Hydrogen in a spherical cavity: hypervirial bounds

In atomic units, H = −½∇² − 1/r acts in the 3D continuum region r < 2, with ψ = 0 at r = 2. Use moments of the density to locate E, the second level with ℓ = 1, and its force on the wall at r = R = 2, meaning −∂E/∂R at fixed potential. Levels are counted within that sector.

Bounds, including intermediate ones, are rounded outwards (lower ones down, upper ones up). Gaps come from the printed numbers.

With r = 2x and e = 8E, u = r × (radial function) obeys −u″ + Qu = eu, where Q = 2/x² − 4/x. Let ∫u² dx = 1 and w = u′(1)². For g(0) = 0, the commutator with g∂ + ∂g gives ⟨Dg⟩ = g(1)w, where Dg = ½g‴ + 2(e − Q)g′ − Q′g. So
  g = x: w = 2e + 4⟨1/x⟩
  g = x²: w = 4e⟨x⟩ − 4⟨1/x⟩ + 12
  g = x³: w = 6e⟨x²⟩ − 5 + 20⟨x⟩
  g = x⁴: w = 8e⟨x³⟩ + 28⟨x²⟩
  g = x⁵: w = 10e⟨x⁴⟩ + 14⟨x²⟩ + 36⟨x³⟩
  g = x⁶: w = 12e⟨x⁵⟩ + 40⟨x³⟩ + 44⟨x⁴⟩
  g = x⁷: w = 14e⟨x⁶⟩ + 81⟨x⁴⟩ + 52⟨x⁵⟩
  g = x⁸: w = 16e⟨x⁷⟩ + 140⟨x⁵⟩ + 60⟨x⁶⟩
If Dg > 0 inside and g(1) ≤ 0, the two sides have opposite signs, so no level has that e. Dg is linear in e, so checking two energies excludes all between. The windows below are placed knowing the levels, from local-energy bounds.

g = x + x² − 46x³ + 524x⁵ − 1128x⁶ + 901x⁷ − 253x⁸ has g(1) = 0 and
  x·Dg = e(2x + 4x² − 276x³ + 5240x⁵ − 13536x⁶ + 12614x⁷ − 4048x⁸) + 242x − 920x² + 7336x³ − 26256x⁴ + 23349x⁵ + 11432x⁶ − 15180x⁷.
At e = 22 that is 286x − 832x² + 1264x³ − 26256x⁴ + 138629x⁵ − 286360x⁶ + 262328x⁷ − 89056x⁸, which stays above 1.7x on 0 < x < 1, coming closest near x = 0.71.
At e = 30 that is 302x − 800x² − 944x³ − 26256x⁴ + 180549x⁵ − 394648x⁶ + 363240x⁷ − 121440x⁸, which stays above 2x on 0 < x < 1, coming closest near x = 0.79.
This excludes 22 ≤ e ≤ 30.

g = 3x − 37x² + 389x³ − 2099x⁴ + 5396x⁵ − 6962x⁶ + 4386x⁷ − 1076x⁸ has g(1) = 0 and
  x·Dg = e(6x − 148x² + 2334x³ − 16792x⁴ + 53960x⁵ − 83544x⁶ + 61404x⁷ − 17216x⁸) + 160 − 2389x + 7780x² + 16772x³ − 84224x⁴ + 48938x⁵ + 77432x⁶ − 64560x⁷.
At e = 33 that is 160 − 2191x + 2896x² + 93794x³ − 638360x⁴ + 1829618x⁵ − 2679520x⁶ + 1961772x⁷ − 568128x⁸, which stays above 1.3 on 0 < x < 1, coming closest near x = 0.16.
At e = 36 that is 160 − 2173x + 2452x² + 100796x³ − 688736x⁴ + 1991498x⁵ − 2930152x⁶ + 2145984x⁷ − 619776x⁸, which stays above 0.47 on 0 < x < 1, coming closest near x = 0.36.
This excludes 33 ≤ e ≤ 36.

Local-energy bounds show that the second level is the only one between e = 36 and 79, with the next Δ ≈ 57.9 higher. For each degree of g, linear programs extend chains of excluded windows inwards from those two values until the steps become small, each aimed part of the way to the known level and checked exactly. On what is left, any g with g(1) = 1 puts w between the extremes of Dg.
degree | new windows | e ≥ | e ≤ | gap/Δ | w ≥ | w ≤ | seconds
4 | 0 | 36 | 79 | 0.74 | – | – | 0.05
6 | 0 | 36 | 79 | 0.74 | – | – | 0.06
8 | 1 | 36 | 79 | 0.74 | – | – | 0.1
10 | 5 | 46 | 79 | 0.57 | – | – | 0.3
12 | 16 | 49.4 | 51.2 | 0.031 | 108.4 | 112.0 | 0.7
14 | 14 | 50.09 | 50.27 | 0.0031 | 109.83 | 110.18 | 0.8
16 | 12 | 50.146 | 50.158 | 2.1e-4 | 109.949 | 109.972 | 0.9
The best of these give 6.2682 ≤ E ≤ 6.2698, and the force w/(2R³) = w/16 lies between 6.8718 and 6.8733.

The eigenfunction has e ≈ 50.2, ⟨1/x⟩ ≈ 2.414, ⟨x⟩ ≈ 0.5365 and ⟨x²⟩ ≈ 0.3464 (uncertified), so the first relation reads w ≈ 100.4 + 9.7 ≈ 110.